A lower bound worked in full for HBeCl with Cl–Be–H at 120°, (4e, 4o)

The model geometry is linear, with these bond lengths in Å: Be–Cl 1.82; Be–H 1.33. From there the angle Cl–Be–H is set to 120°. H is the Coulomb Hamiltonian of 4 electrons in the 4 natural orbitals of a ¹A′ CASSCF/def2-SVP solution, with 9 inner orbitals (8 a′, 1 a″) kept full.

Orbitals (Cs labels; main atomic weights; outer means beyond the valence shells):
1 (a″): Cl 3pπ
2 (a′): on Cl; Cl 3p 84%, Cl 3s 10%
3 (a′), 4 (a″): outer Cl d

With E_pq = Σ_σ a†_pσ a_qσ, and leaving out the constant energy of the nuclei and inner orbitals, H = Σ h_pq E_pq + ½ Σ (pq|rs)(E_pq E_rs − δ_qr E_ps). The integrals below, rounded to whole millihartrees (mEh), define this finite model, whose lower bounds say nothing about the continuum. Those not related to them by permutation symmetry are zero.
h₁₁ = −1835, h₂₂ = −1936, h₃₃ = −1104, h₄₄ = −1025, h₁₄ = 137, h₂₃ = −136
(11|11) = 503, (22|22) = 520, (33|33) = 529, (44|44) = 527, (11|22) = 451, (11|33) = 475, (11|44) = 485, (22|33) = 507, (22|44) = 499, (33|44) = 495
(12|12) = 34, (13|13) = 63, (14|14) = 85, (23|23) = 104, (24|24) = 83, (34|34) = 18
(11|14) = −37, (11|23) = 21, (12|13) = −17, (12|24) = −32, (12|34) = −7, (13|24) = 34, (13|34) = −2, (14|22) = −66, (14|23) = −58, (14|33) = −50, (14|44) = −62, (22|23) = 78, (23|33) = 65, (23|44) = 51, (24|34) = 10

Enclose its lowest singlet energy E by a trial state and a certificate short enough to check.

Energy bounds are rounded outwards (lower ones down, upper ones up), and floors on eigenvalues and the certificate's constant are rounded down. Gaps come from the printed energies.

The determinant Φ with occupations |2200⟩ has E₀ = 2h₁₁ + 2h₂₂ + (11|11) + (22|22) + 4(11|22) − 2(12|12) = −4783. These orthogonal functions have its spin:
E₃₂E₄₁Φ, with squared norm 4 and coupling to Φ −2(13|24) + 4(14|23) = −300
E₃₂²Φ/2, with coupling to Φ (23|23) = 104, lies −2h₂₂ + 2h₃₃ − (22|22) + (33|33) − 4(11|22) + 4(11|33) + 2(12|12) − 2(13|13) = 1711 above it
E₄₂²Φ/2, with coupling to Φ (24|24) = 83
E₄₁²Φ/2, with coupling to Φ (14|14) = 85
E₃₁²Φ/2, with coupling to Φ (13|13) = 63
On Φ and these, H − E₀ has the lower triangle [0; −300, 7540; 104, −218, 1711; 83, −54, 18, 1863; 85, −218, 0, 34, 1738; 63, −54, 34, 0, 18, 1572]. The coefficients 1, 0.04, −0.05, −0.04, −0.04, −0.04 give E ≤ −4783 − 25.9721/1.0137 ≤ −4808.62. Full CI, which is numerically exact, gives E ≤ −4810.231, so the correlation energy E₀ − E is 27.231 mEh.

On 4 electrons, H is a sum over pairs of K = (h + h′)/3 + v, where h and h′ act on the pair's two electrons and v is their repulsion. A singlet has on average 3 singlet and 3 triplet pairs. Each costs at least K's lowest eigenvalue for its spin (the D condition). The normalized pair 11 has 2×(−1835)/3 + 503 = −720.3, and 12 has (−1835 − 1936)/3 + 451 ± 34. Here are K's blocks, as rounded lower triangles, each with a floor on its eigenvalues that was proved by exact elimination.
Singlet 11, 14, 22, 23, 33, 44: [−720.3; 12.3, −383.3; 34.0, −45.3, −770.7; −24.0, 27.0, 46.2, −402.3; 63.0, −2.8, 104.0, 27.8, −207.0; 85.0, −23.1, 83.0, 14.1, 18.0, −156.3] ≥ −811.4
Singlet 12, 13, 24, 34: [−772.0; −41.3, −441.7; −52.3, −65.0, −405.0; −24.0, −6.3, 15.7, −196.7] ≥ −787.6
Triplet 12, 13, 24, 34: [−840.0; −7.3, −567.7; −11.7, 51.0, −571.0; 92.0, 2.3, −4.3, −232.7] ≥ −854.2
Triplet 14, 23: [−553.3; −41.0, −610.3] ≥ −631.8
So E ≥ −3×811.4 − 3×854.2 = −4996.8, a gap of 685% of the correlation energy.

Holes give the Q condition. The full shell has the Fock elements F₁₁ = −1835 + 503 + 2×451 − 34 + 2×475 − 63 + 2×485 − 85 = 1308, F₂₂ = −1936 + 520 + 2×451 − 34 + 2×507 − 104 + 2×499 − 83 = 1277, F₃₃ = −1104 + 529 + 2×475 − 63 + 2×507 − 104 + 2×495 − 18 = 2194, F₄₄ = −1025 + 527 + 2×485 − 85 + 2×499 − 83 + 2×495 − 18 = 2274, F₁₄ = −160 and F₂₃ = 158, and the energy tr(h + F) = 1153. Its 4 holes have −F for h and the same repulsion, and form 3 singlet and 3 triplet pairs.
Singlet 11, 14, 22, 23, 33, 44: [−369.0; 23.1, −624.0; 34.0, −45.3, −331.3; −24.0, 27.0, 35.8, −546.0; 63.0, −2.8, 104.0, 17.4, −933.7; 85.0, −12.3, 83.0, 14.1, 18.0, −989.0] ≥ −1010.2
Singlet 12, 13, 24, 34: [−376.7; −48.7, −629.3; −44.7, −65.0, −601.7; −24.0, 1.3, 8.3, −976.3] ≥ −977.5
Triplet 12, 13, 24, 34: [−444.7; −14.7, −755.3; −19.3, 51.0, −767.7; 92.0, −5.3, −11.7, −1012.3] ≥ −1027.2
Triplet 14, 23: [−794.0; −41.0, −754.0] ≥ −819.7
So E ≥ 1153 − 3×1010.2 − 3×1027.2 = −4959.2, a gap of 547%.

Subtracting squares first does better. Let γ_pq = ⟨E_pq⟩ and Γ_pq,rs = Σ_στ ⟨a†_pσ a†_qτ a_sτ a_rσ⟩ = Γ_qp,sr = Γ_rs,pq in a real state, so that ⟨H⟩ = Σ h_pq γ_pq + ½ Σ (pr|qs) Γ_pq,rs. ‖B‖² is ⟨B†B⟩ summed over any spin components, and P†_pq = a†_p↑a†_q↓ + a†_q↑a†_p↓ (one term if p = q).
s₁ = ‖P†₂₄ + 0.93P†₁₃ − 0.54P†₁₂‖² = 4.313 − 1.1565γ₁₁ − 1.2916γ₂₂ − 0.8649γ₃₃ − γ₄₄ + 1.08γ₁₄ + 1.0044γ₂₃ + 0.2916Γ₁₂,₁₂ + 0.2916Γ₁₂,₂₁ + 0.8649Γ₁₃,₁₃ + 0.8649Γ₁₃,₃₁ + Γ₂₄,₂₄ + Γ₂₄,₄₂ − 1.0044Γ₁₂,₁₃ − 1.08Γ₁₂,₂₄ − 1.0044Γ₁₂,₃₁ − 1.08Γ₁₂,₄₂ + 1.86Γ₁₃,₂₄ + 1.86Γ₁₃,₄₂
s₂ = ‖E₂₃ − 0.91E₁₄ + 0.13E₃₂ − 0.11E₄₁‖² = 0.0121γ₁₁ + 0.0169γ₂₂ + γ₃₃ + 0.8281γ₄₄ + 0.8402Γ₁₄,₄₁ + 1.0169Γ₂₃,₃₂ + 0.2002Γ₁₁,₄₄ − 0.4566Γ₁₂,₄₃ − 1.8486Γ₁₃,₄₂ + 0.26Γ₂₂,₃₃
s₃ = ‖E₂₄ + 0.89E₁₃ + 0.1E₄₂ + 0.08E₃₁‖² = 0.0064γ₁₁ + 0.01γ₂₂ + 0.7921γ₃₃ + γ₄₄ + 0.7985Γ₁₃,₃₁ + 1.01Γ₂₄,₄₂ + 0.1424Γ₁₁,₃₃ + 0.338Γ₁₂,₃₄ + 1.796Γ₁₄,₃₂ + 0.2Γ₂₂,₄₄
s₄ = ‖P†₁₁ + 0.87P†₂₂ + 0.09P†₃₃ + 0.09P†₄₄‖² = 1.7731 − γ₁₁ − 0.7569γ₂₂ − 0.0081γ₃₃ − 0.0081γ₄₄ + 0.5Γ₁₁,₁₁ + 0.37845Γ₂₂,₂₂ + 0.00405Γ₃₃,₃₃ + 0.00405Γ₄₄,₄₄ + 0.87Γ₁₁,₂₂ + 0.09Γ₁₁,₃₃ + 0.09Γ₁₁,₄₄ + 0.0783Γ₂₂,₃₃ + 0.0783Γ₂₂,₄₄ + 0.0081Γ₃₃,₄₄
s₅ = ‖E₂₁ − 0.68E₁₂ − 0.15E₁₃‖² = γ₁₁ + 0.4624γ₂₂ + 0.0225γ₃₃ + 0.204γ₂₃ + 1.4624Γ₁₂,₂₁ + 0.0225Γ₁₃,₃₁ − 1.36Γ₁₁,₂₂ − 0.3Γ₁₁,₂₃ + 0.204Γ₁₂,₃₁
s₆ = ‖P†₁₄ − 0.89P†₂₃ − 0.74P†₂₂ − 0.06P†₃₃‖² = 4.1354 − γ₁₁ − 1.3397γ₂₂ − 0.7957γ₃₃ − γ₄₄ − 1.424γ₂₃ + Γ₁₄,₁₄ + Γ₁₄,₄₁ + 0.2738Γ₂₂,₂₂ + 0.7921Γ₂₃,₂₃ + 0.7921Γ₂₃,₃₂ + 0.0018Γ₃₃,₃₃ − 1.48Γ₁₄,₂₂ − 1.78Γ₁₄,₂₃ − 1.78Γ₁₄,₃₂ − 0.12Γ₁₄,₃₃ + 1.3172Γ₂₂,₂₃ + 0.0444Γ₂₂,₃₃ + 0.1068Γ₂₃,₃₃
s₇ = ‖P†₂₂ − 0.88P†₁₁ + 0.04P†₃₃ + 0.01P†₄₄‖² = 1.7761 − 0.7744γ₁₁ − γ₂₂ − 0.0016γ₃₃ − 0.0001γ₄₄ + 0.3872Γ₁₁,₁₁ + 0.5Γ₂₂,₂₂ + 0.0008Γ₃₃,₃₃ + 0.00005Γ₄₄,₄₄ − 0.88Γ₁₁,₂₂ − 0.0352Γ₁₁,₃₃ − 0.0088Γ₁₁,₄₄ + 0.04Γ₂₂,₃₃ + 0.01Γ₂₂,₄₄ + 0.0004Γ₃₃,₄₄
s₈ = ‖E₁₃ − 0.88E₂₄ + 0.01E₄₂ − 0.01E₃₁‖² = 0.0001γ₁₁ + 0.0001γ₂₂ + γ₃₃ + 0.7744γ₄₄ + 1.0001Γ₁₃,₃₁ + 0.7745Γ₂₄,₄₂ − 0.02Γ₁₁,₃₃ + 0.0376Γ₁₂,₃₄ − 1.7602Γ₁₄,₃₂ − 0.0176Γ₂₂,₄₄
s₉ = ‖E₁₄ + 0.91E₂₃ − 0.02E₄₁ − 0.01E₃₂‖² = 0.0004γ₁₁ + 0.0001γ₂₂ + 0.8281γ₃₃ + γ₄₄ + 1.0004Γ₁₄,₄₁ + 0.8282Γ₂₃,₃₂ − 0.04Γ₁₁,₄₄ − 0.0564Γ₁₂,₄₃ + 1.8204Γ₁₃,₄₂ − 0.0182Γ₂₂,₃₃

In ⟨H⟩ − 56.5s₁ − 222s₂ − 219s₃ − 236s₄ − 118.1s₅ − 41s₆ − 14s₇ − 43s₈ − 38.7s₉, these coefficients change:
constant: −4.313×56.5 − 1.7731×236 − 4.1354×41 − 1.7761×14 ≥ −856.56
γ₁₁: −1835 + 1.1565×56.5 − 0.0121×222 − 0.0064×219 + 236 − 118.1 + 41 + 0.7744×14 − 0.0001×43 − 0.0004×38.7 ≈ −1604.02
γ₂₂: −1936 + 1.2916×56.5 − 0.0169×222 − 0.01×219 + 0.7569×236 − 0.4624×118.1 + 1.3397×41 + 14 − 0.0001×43 − 0.0001×38.7 ≈ −1676.03
γ₃₃: −1104 + 0.8649×56.5 − 222 − 0.7921×219 + 0.0081×236 − 0.0225×118.1 + 0.7957×41 + 0.0016×14 − 43 − 0.8281×38.7 ≈ −1493.75
γ₄₄: −1025 + 56.5 − 0.8281×222 − 219 + 0.0081×236 + 41 + 0.0001×14 − 0.7744×43 − 38.7 ≈ −1400.42
γ₁₄: 274 − 1.08×56.5 = 212.98
γ₂₃: −272 − 1.0044×56.5 − 0.204×118.1 + 1.424×41 ≈ −294.46
Γ₁₁,₁₁: 251.5 − 0.5×236 − 0.3872×14 ≈ 128.08
Γ₁₂,₁₂: 451 − 0.2916×56.5 ≈ 434.52
Γ₁₂,₂₁: 34 − 0.2916×56.5 − 1.4624×118.1 ≈ −155.18
Γ₁₃,₁₃: 475 − 0.8649×56.5 ≈ 426.13
Γ₁₃,₃₁: 63 − 0.8649×56.5 − 0.7985×219 − 0.0225×118.1 − 1.0001×43 ≈ −206.4
Γ₁₄,₁₄: 485 − 41 = 444
Γ₁₄,₄₁: 85 − 0.8402×222 − 41 − 1.0004×38.7 ≈ −181.24
Γ₂₂,₂₂: 260 − 0.37845×236 − 0.2738×41 − 0.5×14 = 152.46
Γ₂₃,₂₃: 507 − 0.7921×41 ≈ 474.52
Γ₂₃,₃₂: 104 − 1.0169×222 − 0.7921×41 − 0.8282×38.7 ≈ −186.28
Γ₂₄,₂₄: 499 − 56.5 = 442.5
Γ₂₄,₄₂: 83 − 56.5 − 1.01×219 − 0.7745×43 ≈ −227.99
Γ₃₃,₃₃: 264.5 − 0.00405×236 − 0.0018×41 − 0.0008×14 ≈ 263.46
Γ₄₄,₄₄: 263.5 − 0.00405×236 − 0.00005×14 ≈ 262.54
Γ₁₁,₂₂: 34 − 0.87×236 + 1.36×118.1 + 0.88×14 ≈ 1.62
Γ₁₁,₂₃: −34 + 0.3×118.1 = 1.43
Γ₁₁,₃₃: 63 − 0.1424×219 − 0.09×236 + 0.0352×14 + 0.02×43 ≈ 11.93
Γ₁₁,₄₄: 85 − 0.2002×222 − 0.09×236 + 0.0088×14 + 0.04×38.7 ≈ 20.99
Γ₁₂,₁₃: 42 + 1.0044×56.5 ≈ 98.75
Γ₁₂,₂₄: −64 + 1.08×56.5 = −2.98
Γ₁₂,₃₁: −34 + 1.0044×56.5 − 0.204×118.1 ≈ −1.34
Γ₁₂,₃₄: 68 − 0.338×219 − 0.0376×43 ≈ −7.64
Γ₁₂,₄₂: −132 + 1.08×56.5 = −70.98
Γ₁₂,₄₃: −116 + 0.4566×222 + 0.0564×38.7 ≈ −12.45
Γ₁₃,₂₄: −14 − 1.86×56.5 = −119.09
Γ₁₃,₄₂: −116 − 1.86×56.5 + 1.8486×222 − 1.8204×38.7 ≈ 118.85
Γ₁₄,₂₂: −64 + 1.48×41 = −3.32
Γ₁₄,₂₃: −14 + 1.78×41 = 58.98
Γ₁₄,₃₂: 68 − 1.796×219 + 1.78×41 + 1.7602×43 ≈ −176.66
Γ₁₄,₃₃: −4 + 0.12×41 = 0.92
Γ₂₂,₂₃: 156 − 1.3172×41 ≈ 101.99
Γ₂₂,₃₃: 104 − 0.26×222 − 0.0783×236 − 0.0444×41 − 0.04×14 + 0.0182×38.7 ≈ 26.13
Γ₂₂,₄₄: 83 − 0.2×219 − 0.0783×236 − 0.01×14 + 0.0176×43 ≈ 21.34
Γ₂₃,₃₃: 130 − 0.1068×41 ≈ 125.62
Γ₃₃,₄₄: 18 − 0.0081×236 − 0.0004×14 ≈ 16.08
Sharing each, unrounded, among its equal moments gives new integrals, and a new K.
Singlet 11, 14, 22, 23, 33, 44: [−813.19; −2.13, −738.72; 1.62, −2.35, −812.43; 1.01, −58.84, 2.72, −768.35; 11.93, 0.65, 26.13, 19.42, −468.91; 20.99, −37.48, 21.34, 14.14, 16.08, −408.53] ≥ −815.52
Singlet 12, 13, 24, 34: [−814.01; −0.37, −812.86; −1.48, −0.12, −810.98; −10.05, −16.50, 11.92, −451.72] ≥ −815.02
Triplet 12, 13, 24, 34: [−503.64; 0.97, −400.06; −1.50, −118.97, −354.99; 2.41, 12.50, −8.08, −487.72] ≥ −504.18
Triplet 14, 23: [−376.24; 117.82, −395.79] ≥ −504.24
So E ≥ −856.56 − 3×815.52 − 3×504.24 = −4815.84, a gap of 21%, and with the short trial state −4815.84 ≤ E ≤ −4808.62.

What each square buys, with the weights optimized afresh each time:
square | E ≥ with those up to it | E ≥ with all but it
s₁ | −4951.3 | −4843.7
s₂ | −4940.4 | −4878.9
s₃ | −4923.7 | −4866.4
s₄ | −4904.1 | −4916.2
s₅ | −4858.8 | −4898.4
s₆ | −4834.3 | −4833.6
s₇ | −4827.3 | −4833.8
s₈ | −4819.0 | −4819.1
s₉ | −4814.3 | −4819.0

A semidefinite program over all squares of aa, a†a† and a†a (DQG) certifies −4810.703 (a gap of 1.7%, in 0.02 s). Adding T1 and T2′, the sums of two squares of cubic operators whose three-electron terms cancel, gives −4810.235 (a gap of 0.015%, in 0.05 s).